A spin-3 Bose gas with collision energies 1, 6, 0, 5: bounds for all particle numbers

N bosons of spin f = 3 share one spatial mode, so each has 7 states. With n_F the number of pairs of total spin F = 0, 2, 4, 6,
H = n₀ + 6 n₂ + 5 n₆.
Bound the ground-state energy E_N for every N, and the energy per pair e = lim 2E_N/N².

Bounds are rounded outwards (lower ones down, upper ones up).

The energy per pair is linear in the fractions x_F of pairs with each F, and any condensate bounds it from above. In one Zeeman state the x_F are squared Clebsch–Gordan coefficients, and the energies are about 5 for |3⟩, 2.727 for |2⟩, 3.987 for |1⟩ and 3.450 for |0⟩. The lowest has x = (0, 0, 5/11, 6/11). Among all superpositions of two Zeeman states, the following have the two lowest interior minima. The state √p |2⟩ + √(1 − p) |−2⟩ has (30/11) p² + (30/11) (1 − p)² + (104/77) p(1 − p), which is 131/77 ≤ 1.702 at p = 1/2. The state √p |3⟩ + √(1 − p) |0⟩ has 5 p² + (797/231) (1 − p)² + (20/11) p(1 − p), which is at most 2.477 at p = 0.383. A search over all 7 amplitudes finds nothing below the best of these, so e ≤ 1.702, with x ≈ (0.143, 0, 0.545, 0.312).

For k = 1, …, 6, the rank-k multipole's square, N + 2 Σ R_k(F) n_F with the 6j symbol R_k(F) = 7{3 3 F; 3 3 k}, isn't negative. So G_k = Σ R_k(F) x_F ≥ −1/(N − 1), which tends to 0. Minimizing over the x_F under such conditions bounds e from below. Start from e ≥ 0 at x₄ = 1, and each time impose the violated one that gains most.
1. G₁ = (−12 x₀ − 9 x₂ − 2 x₄ + 9 x₆)/12 is −1/6 there. Imposing G₁ ≥ 0 gives e ≥ 0.909, at x₄ = 9/11 and x₆ = 2/11. In its place, G₂ (which was −0.50) would give 0.333.
2. G₂ = (60 x₀ + 19 x₂ − 30 x₄ + 25 x₆)/60 is −1/3 there. Imposing G₂ ≥ 0 gives e ≥ 1.701, at x₀ = 1/7, x₄ = 6/11 and x₆ = 24/77.
All 6 now hold. As Σ x_F = 1,
x₀ + 6 x₂ + 5 x₆ = 131/77 + (237/77) G₁ + (183/77) G₂ + (322/55) x₂,
so for every N, (131/77) N(N − 1) − (60/11) N ≤ 2E_N ≤ (131/77) N(N − 1).

The two sides meet: e = 131/77, against a mean of 24/7 over all pair states. So the condensate √(1/2) |2⟩ + √(1/2) |−2⟩ is a global minimum, and any other also has G₁ = G₂ = x₂ = 0. Unrounded, the best condensate has G₁ = 0, G₂ = 0, G₃ = 0, G₄ ≈ 0.42, G₅ = 0, G₆ ≈ 0.17.

At finite N, the bounds on E_N are:
N | ≥ (same certificate) | ≥ (linear program at this N) | ≤ (diagonalization) | ≤ (condensate)
8 | 25.8 | 25.8 | 35.1 | 47.7
9 | 36.7 | 36.7 | 48.4 | 61.3
12 | 79.5 | 79.5 | 93.0 | 112.3
16 | 160.5 | 160.5 | 178.2 | 204.2
24 | 404.1 | 404.1 | 430.2 | 469.6